Lattice gas on the Shastry–Sutherland lattice, with V₁, V₂, V₃, V₄ and V₆

The infinite Shastry–Sutherland lattice has sites (1,−2), (−2,−1), (2,1), (−1,2), repeated with periods (6,0) and (0,6), with metric R² = x² + y². Each site has an occupation n = 0 or 1, and H = Σ V nᵢnⱼ, counting each pair once, with couplings labelled by symmetry class.

class | R² | example | pairs per site
1 | 8 | (4,−1) to (2,1) | 1/2
2 | 10 | (2,1) to (−1,2) | 2
3 | 20 | (−2,−1) to (2,1) | 1
4 | 32 | (1,−2) to (5,2) | 1/2
6 | 36 | (−4,1) to (2,1) | 2

Bound the least energy per site E₀ at each density θ from 0 to 1/2, for (V₁, V₂, V₃, V₄, V₆) = (20, −3, 3, −8, 3), (12, 4, 5, 3, 1), (12, 2, 2, 4, 1), (6, −1, 3, 5, 1), (20, 13, 9, 7, 1), (10, 6, 4, 1, 1) and (8, 3, −1, −5, 1).

With spatial averages θ = ⟨n⟩ and P = ⟨nᵢnⱼ⟩, the energy per site is E = (1/2)V₁P₁ + 2V₂P₂ + V₃P₃ + (1/2)V₄P₄ + 2V₆P₆. An inequality that holds in every state of a small cluster can be averaged over all the cluster's symmetry images. That makes it a linear constraint on these moments in any configuration, periodic or not. Below, a, b, c, … are the values on a cluster's sites, in order, and brackets give the classes of their pairs. Coexisting domains of two structures attain the chord between their points (θ, E). Kanamori's method proves a chord to be E₀ by writing E minus the chord as a sum of nonnegative terms.

For (20, −3, 3, −8, 3), E = 10P₁ − 6P₂ + 3P₃ − 4P₄ + 6P₆. A search of periodic cells suggests these structures, with moments (θ, P₁, P₂, P₃, P₄, P₆):
I: the empty lattice; (0, 0, 0, 0, 0, 0); E = 0
II: particles only at (4,−7), (−4,−5), (−7,−4), (1,−2), (10,−1), (2,1), (5,2), (−5,4), (−2,5), (8,7), (−1,8), (7,10), with periods (18,0), (0,18) (36-site cell); (1/3, 0, 1/9, 0, 1/3, 0); E = −2
III: particles only where 4x + 3y ≡ 1, 5, 8, 10, 14, 16, 19, 23 mod 30 (20-site cell); (2/5, 0, 1/5, 1/10, 2/5, 1/10); E = −19/10
IV: particles only where y ≡ 0, 1 mod 4 (8-site cell); (1/2, 0, 1/4, 1/4, 1/2, 1/4); E = −5/4

On the pair a (1,−2), b (5,2) [in class 4], L₁ = ⟨b(1−a)⟩ = θ − P₄ ≥ 0.
On the 4-site cluster a (1,−2), b (2,1), c (−1,2), d (1,4) [cd in class 1; ab, bc, bd in 2; ac in 3; ad in 6], the integer N = a−b+c+d has ⟨N⟩ = 2θ and ⟨N²⟩ = 4θ + 2P₁ − 6P₂ + 2P₃ + 2P₆, so N(N−1) ≥ 0 gives L₂ = θ + P₁ − 3P₂ + P₃ + P₆ ≥ 0.
Chord I–II is exact, as E + 6θ = 4L₁ + 2L₂ + 8P₁ + P₃ + 4P₆ ≥ 0.
On (1,−2), (−1,2), (5,2) [ab in 3; ac in 4; bc in 6], (b+c−a)(b+c−a−1) ≥ 0 gives L₃ = θ − P₃ − P₄ + P₆ ≥ 0.
On (1,−2), (−1,2), (1,4) [bc in 1; ab in 3; ac in 6], (a+b+c−1)(a+b+c−2) ≥ 0 gives L₄ = 1 − 3θ + P₁ + P₃ + P₆ ≥ 0.
Chord II–III is exact, as E − ((3/2)θ − 5/2) = (5/2)L₁ + 2L₂ + (3/2)L₃ + (5/2)L₄ + (11/2)P₁ ≥ 0.
On (2,1), (−1,2), (1,4) [bc in 1; ab, ac in 2], (b+c−a)(b+c−a−1) ≥ 0 gives L₅ = θ + P₁ − 2P₂ ≥ 0.
Chord III–IV is exact, as E − ((13/2)θ − 9/2) = (5/2)L₁ + (3/2)L₃ + (9/2)L₄ + 3L₅ + (5/2)P₁ ≥ 0.

So at chemical potential μ the ground state has θ = 1/3 for −6 < μ < 3/2 and θ = 2/5 for 3/2 < μ < 13/2. A linear program at fixed θ also bounds E₀, starting from the range that the one-site moment leaves each term alone (Fréchet's inequalities). The table gives its bound at the θ of II, III and IV as larger clusters are admitted, and the worst gap there, relative to the 7/2 by which IV beats a random arrangement with the same θ, which has E = 9/4.

θ | 1/3 | 2/5 | 1/2 | gap
each term alone (Fréchet) | −10/3 | −4 | −5 | 107%
plus L on ≤ 3 sites | −7/3 | −19/10 | −5/4 | 9.5%
plus L on ≤ 4 sites | −2 | −19/10 | −5/4 | 0

For (12, 4, 5, 3, 1), E = 6P₁ + 8P₂ + 5P₃ + (3/2)P₄ + 2P₆. The candidates are:
I: θ = 0, E = 0
V: particles only where 4x + 3y ≡ 1, 17, 20, 28 mod 30 (20-site cell); (1/5, 0, 0, 0, 0, 0); E = 0
VI: particles only where y ≡ 1, 8 mod 12 (8-site cell); (1/4, 0, 0, 0, 0, 1/8); E = 1/4
VII: particles only where y ≡ 1, 8, 11, 16 mod 18 (12-site cell); (1/3, 0, 1/12, 0, 0, 1/6); E = 1
VIII: particles only where y ≡ 2 mod 3 (4-site cell); (1/2, 0, 1/4, 0, 0, 1/2); E = 3

Chord I–V is exact, as E = 6P₁ + 8P₂ + 5P₃ + (3/2)P₄ + 2P₆ ≥ 0.
On a (1,−2), b (2,1), c (−1,2), d (5,2), e (1,4) [ce in 1; ab, bc, bd, be in 2; ac, de in 3; ad in 4; ae, cd in 6], N = a+b+c+d+e has ⟨N⟩ = 5θ and ⟨N²⟩ = 5θ + 2P₁ + 8P₂ + 4P₃ + 2P₄ + 4P₆, so (N−1)(N−2) ≥ 0 gives L₆ = 1 − 5θ + P₁ + 4P₂ + 2P₃ + P₄ + 2P₆ ≥ 0.
Chord V–VI is exact, as E − (5θ − 1) = L₆ + 5P₁ + 4P₂ + 3P₃ + (1/2)P₄ ≥ 0.
On the square a (1,−2), b (−2,−1), c (2,1), d (−1,2) [ab, ac, bd, cd in 2; ad, bc in 3], N = a+b+c+d has ⟨N⟩ = 4θ and ⟨N²⟩ = 4θ + 8P₂ + 4P₃, so (N−1)(N−2) ≥ 0 gives L₇ = 1 − 4θ + 4P₂ + 2P₃ ≥ 0.
Chord VI–VII is exact, as E − (9θ − 2) = L₆ + L₇ + 5P₁ + P₃ + (1/2)P₄ ≥ 0.
On a (1,−2), b (−1,2), c (5,2), d (1,4) [bd in 1; ab, cd in 3; ac in 4; ad, bc in 6], N = a+b+c+d has ⟨N⟩ = 4θ and ⟨N²⟩ = 4θ + 2P₁ + 4P₃ + 2P₄ + 4P₆, so (N−1)(N−2) ≥ 0 gives L₈ = 1 − 4θ + P₁ + 2P₃ + P₄ + 2P₆ ≥ 0.
On the rhombus a (1,−2), b (4,−1), c (2,1), d (5,2) [bc in 1; ab, ac, bd, cd in 2; ad in 4], N = a+b+c+d has ⟨N⟩ = 4θ and ⟨N²⟩ = 4θ + 2P₁ + 8P₂ + 2P₄, so (N−1)(N−2) ≥ 0 gives L₉ = 1 − 4θ + P₁ + 4P₂ + P₄ ≥ 0.
Chord VII–VIII is exact, as E − (12θ − 3) = (3/2)L₇ + L₈ + (1/2)L₉ + (9/2)P₁ ≥ 0.
So θ = 1/5 for 0 < μ < 5, θ = 1/4 for 5 < μ < 9 and θ = 1/3 for 9 < μ < 12. At θ = 1/2 the linear program's bound, with Fréchet's inequalities always kept, drops from 3 to 11/4 without L₇ and 11/4 without L₉. No other single L matters there.

For (12, 2, 2, 4, 1), E = 6P₁ + 4P₂ + 2P₃ + 2P₄ + 2P₆. The candidates are:
I: θ = 0, E = 0
V: θ = 1/5, E = 0
VII: θ = 1/3, E = 2/3
VIII: θ = 1/2, E = 2

Chord I–V is exact, as E = 6P₁ + 4P₂ + 2P₃ + 2P₄ + 2P₆ ≥ 0.
Chord V–VII is exact, as E − (5θ − 1) = L₆ + 5P₁ + P₄ ≥ 0.
Chord VII–VIII is exact, as E − (8θ − 2) = L₈ + L₉ + 4P₁ ≥ 0.
So θ = 1/5 for 0 < μ < 5 and θ = 1/3 for 5 < μ < 8. At θ = 1/2 the linear program's bound drops from 2 to 3/2 without L₉. No other single L matters there.

For (6, −1, 3, 5, 1), E = 3P₁ − 2P₂ + 3P₃ + (5/2)P₄ + 2P₆. The candidates are:
I: θ = 0, E = 0
IX: particles only where 3x + y ≡ 1 mod 12 (8-site cell); (1/4, 0, 1/16, 0, 0, 0); E = −1/8
X: particles only where y ≡ 1, 2 mod 9 (12-site cell); (1/3, 0, 1/6, 0, 0, 1/6); E = 0
VIII: θ = 1/2, E = 1/2

On the sites of L₆, N = a−b+c+d+e has ⟨N⟩ = 3θ and ⟨N²⟩ = 5θ + 2P₁ − 8P₂ + 4P₃ + 2P₄ + 4P₆, so N(N−1) ≥ 0 gives L₁₀ = θ + P₁ − 4P₂ + 2P₃ + P₄ + 2P₆ ≥ 0.
Chord I–IX is exact, as E + (1/2)θ = (1/2)L₁₀ + (5/2)P₁ + 2P₃ + 2P₄ + P₆ ≥ 0.
Chord IX–X is exact, as E − ((3/2)θ − 1/2) = (1/2)L₈ + (1/2)L₁₀ + 2P₁ + P₃ + (3/2)P₄ ≥ 0.
Chord X–VIII is exact, as E − (3θ − 1) = L₅ + L₈ + P₁ + P₃ + (3/2)P₄ ≥ 0.
So θ = 1/4 for −1/2 < μ < 3/2 and θ = 1/3 for 3/2 < μ < 3. At θ = 1/2 the linear program's bound drops from 1/2 to 1/3 without L₅. No other single L matters there.

For (20, 13, 9, 7, 1), E = 10P₁ + 26P₂ + 9P₃ + (7/2)P₄ + 2P₆. The candidates are:
I: θ = 0, E = 0
V: θ = 1/5, E = 0
VI: θ = 1/4, E = 1/4
VII: θ = 1/3, E = 5/2
XI: particles only where 3x + 2y ≡ 1, 2, 5, 8, 17, 20, 23, 28, 29, 38 mod 42 (28-site cell); (5/14, 0, 5/56, 1/28, 1/14, 1/7); E = 89/28
VIII: θ = 1/2, E = 15/2

Chord I–V is exact, as E = 10P₁ + 26P₂ + 9P₃ + (7/2)P₄ + 2P₆ ≥ 0.
Chord V–VI is exact, as E − (5θ − 1) = L₆ + 9P₁ + 22P₂ + 7P₃ + (5/2)P₄ ≥ 0.
Chord VI–VII is exact, as E − (27θ − 13/2) = L₆ + 3L₇ + (5/2)L₉ + (13/2)P₁ + P₃ ≥ 0.
Chord VII–XI is exact, as E − ((57/2)θ − 7) = (1/2)L₆ + (7/2)L₇ + (1/2)L₈ + (5/2)L₉ + (13/2)P₁ ≥ 0.
On a (1,−2), b (4,−1), c (2,1), d (−1,2), e (5,2), f (1,4), add these lines, whose means follow the arrows:
  −b − 2(a + c + d + e + f) → −11θ
  2df + bc → 3P₁
  ab + ac + be + cd + ce + cf → 6P₂
  ad + ef → 2P₃
  ae → P₄
  af + de → 2P₆
Over 2⁶ states the least sum is −3, so L₁₁ = 3 − 11θ + 3P₁ + 6P₂ + 2P₃ + P₄ + 2P₆ ≥ 0.
Chord XI–VIII is not proved: E − ((121/4)θ − 84/11) = (1/44)L₆ + (7/2)L₇ + (29/44)L₈ + (5/2)L₉ + (7/22)L₁₁ + (129/22)P₁ ≥ 0 falls 1/88 short, at moments (4/11, 0, 1/11, 1/22, 1/11, 3/22) for which no structure was found.
So θ = 1/5 for 0 < μ < 5, θ = 1/4 for 5 < μ < 27 and θ = 1/3 for 27 < μ < 57/2. This leaves out the structures next to an unproved chord. At θ = 1/2 the linear program's bound drops from 15/2 to 79/12 without L₇ and 43/6 without L₉. No other single L matters there.

For (10, 6, 4, 1, 1), E = 5P₁ + 12P₂ + 4P₃ + (1/2)P₄ + 2P₆. The candidates are:
I: θ = 0, E = 0
V: θ = 1/5, E = 0
XII: particles only at (2,−11), (−1,−4), (5,−4), (−8,−1), (10,−1), (2,1), (−13,2), (−5,4), (7,4), (13,4), (2,7), (−2,11), with periods (18,12), (−12,18) (52-site cell); (3/13, 0, 0, 0, 1/13, 1/26); E = 3/26
VI: θ = 1/4, E = 1/4
XIII: particles only where y ≡ 1, 5 mod 9 (12-site cell); (1/3, 0, 0, 1/6, 1/3, 1/6); E = 7/6
XIV: particles only where y ≡ 1, 4, 8, 11 mod 15 (20-site cell); (2/5, 0, 1/10, 1/10, 1/5, 1/5); E = 21/10
VIII: θ = 1/2, E = 4

Chord I–V is exact, as E = 5P₁ + 12P₂ + 4P₃ + (1/2)P₄ + 2P₆ ≥ 0.
On (4,−1), (−1,2), (1,4) [bc in 1; ab, ac in a further class 5, with R² = 34], (b+c−a)(b+c−a−1) ≥ 0 gives θ + P₁ − 2P₅ ≥ 0. On a (1,−2), b (−2,−1), c (2,1), d (−1,2), e (1,4) [de in 1; ab, ac, bd, cd, ce in 2; ad, bc in 3; be in 5; ae in 6], N = a+b+c+d+e has ⟨N⟩ = 5θ and ⟨N²⟩ = 5θ + 2P₁ + 10P₂ + 4P₃ + 2P₆ + 2P₅, so (N−1)(N−2) ≥ 0 gives 1 − 5θ + P₁ + 5P₂ + 2P₃ + P₆ + P₅ ≥ 0. Adding these two with weights 1 and 2 cancels P₅ and leaves L₁₂ = 2 − 9θ + 3P₁ + 10P₂ + 4P₃ + 2P₆ ≥ 0.
Chord V–XII is not proved: E − ((15/4)θ − 7/9) = (1/2)L₆ + (5/36)L₁₂ + (49/12)P₁ + (155/18)P₂ + (22/9)P₃ + (13/18)P₆ ≥ 0 falls 1/36 short, at moments (2/9, 0, 0, 0, 1/9, 0) for which no structure was found.
Chord XII–VI is exact, as E − (7θ − 3/2) = (1/2)L₆ + (1/2)L₁₂ + 3P₁ + 5P₂ + P₃ ≥ 0.
Chord VI–XIII is exact, as E − (11θ − 5/2) = (1/2)L₉ + L₁₂ + (3/2)P₁ ≥ 0.
On the sites of L₂, N = a+b+c+d has ⟨N⟩ = 4θ and ⟨N²⟩ = 4θ + 2P₁ + 6P₂ + 2P₃ + 2P₆, so (N−1)(N−2) ≥ 0 gives L₁₃ = 1 − 4θ + P₁ + 3P₂ + P₃ + P₆ ≥ 0.
Chord XIII–XIV is exact, as E − (14θ − 7/2) = L₇ + (1/2)L₉ + 2L₁₃ + (5/2)P₁ ≥ 0.
On the sites of L₅, (a+b+c−1)(a+b+c−2) ≥ 0 gives L₁₄ = 1 − 3θ + P₁ + 2P₂ ≥ 0.
On a (5,−4), b (1,−2), c (7,−2), d (4,−1), e (2,1), f (−1,2), g (5,2), k (1,4), add:
  −2(a + c + d + e + f + k) − 3(b + g) → −18θ
  2(ac + fk) + de → 5P₁
  ad + bd + be + cd + dg + ef + eg + ek → 8P₂
  ab + bf + cg + gk → 4P₃
  bg → P₄
  ag + bc + bk + fg → 4P₆
Over 2⁸ states the least sum is −5, so L₁₅ = 5 − 18θ + 5P₁ + 8P₂ + 4P₃ + P₄ + 4P₆ ≥ 0.
Chord XIV–VIII is exact, as E − (19θ − 11/2) = L₇ + 2L₁₄ + (1/2)L₁₅ + (1/2)P₁ ≥ 0.
So θ = 1/4 for 7 < μ < 11, θ = 1/3 for 11 < μ < 14 and θ = 2/5 for 14 < μ < 19. This leaves out the structures next to an unproved chord. At θ = 1/2 the linear program's bound drops from 4 to 29/8 without L₇ and 7/2 without L₁₄. No other single L matters there.

For (8, 3, −1, −5, 1), E = 4P₁ + 6P₂ − P₃ − (5/2)P₄ + 2P₆. The candidates are:
I: θ = 0, E = 0
XV: particles only at (4,−7), (−1,−4), (7,−2), (2,1), (−7,2), (−2,5), (8,7), (−5,10), with periods (18,0), (0,18) (36-site cell); (2/9, 0, 0, 0, 2/9, 0); E = −5/9
XIII: θ = 1/3, E = −2/3
XVI: particles only at (1,−8), (7,−8), (−2,−7), (−7,−4), (5,−4), (1,−2), (10,−1), (−4,1), (2,1), (−7,2), (5,2), (13,4), (−2,5), (2,7), (8,7), (−2,11), with periods (18,−6), (6,18) (40-site cell); (2/5, 0, 1/10, 3/20, 2/5, 3/20); E = −1/4
XVII: particles only at (4,−7), (10,−7), (1,−2), (7,−2), (−8,−1), (10,−1), (−16,1), (2,1), (14,1), (−13,2), (−7,2), (−1,2), (5,2), (11,2), (19,4), (−2,5), (−10,7), (2,7), (−5,10), (1,10), with periods (6,12), (24,−18) (44-site cell); (5/11, 0, 2/11, 2/11, 5/11, 2/11); E = 3/22
IV: θ = 1/2, E = 1/2

Chord I–XV is exact, as E + (5/2)θ = (3/2)L₁ + L₃ + 4P₁ + 6P₂ + P₆ ≥ 0.
Chord XV–XIII is exact, as E − (−θ − 1/3) = (5/6)L₁ + (5/3)L₃ + (1/6)L₁₂ + (7/2)P₁ + (13/3)P₂ ≥ 0.
Chord XIII–XVI is exact, as E − ((25/4)θ − 11/4) = L₁ + (3/2)L₃ + (1/2)L₁₃ + (9/4)L₁₄ + (5/4)P₁ ≥ 0.
On a cluster of 9 sites, optimized weights (not listed), checked on all 2⁹ states, give L₁₆ = 10 − 33θ + 12P₁ + 18P₂ + 7P₃ − P₄ + 5P₆ ≥ 0.
Chord XVI–XVII is exact, as E − ((85/12)θ − 37/12) = (5/6)L₁ + (19/12)L₃ + (9/4)L₁₄ + (1/12)L₁₆ + (3/4)P₁ ≥ 0.
Chord XVII–IV is exact, as E − (8θ − 7/2) = L₁ + (3/2)L₃ + (1/2)L₄ + 3L₁₄ + (1/2)P₁ ≥ 0.
So θ = 2/9 for −5/2 < μ < −1, θ = 1/3 for −1 < μ < 25/4, θ = 2/5 for 25/4 < μ < 85/12 and θ = 5/11 for 85/12 < μ < 8. At θ = 1/2 the linear program's bound drops from 1/2 to −1/4 without L₃, 11/24 without L₄ and −5/48 without L₁₄. No other single L matters there.

The searches whose results were kept took 1 s.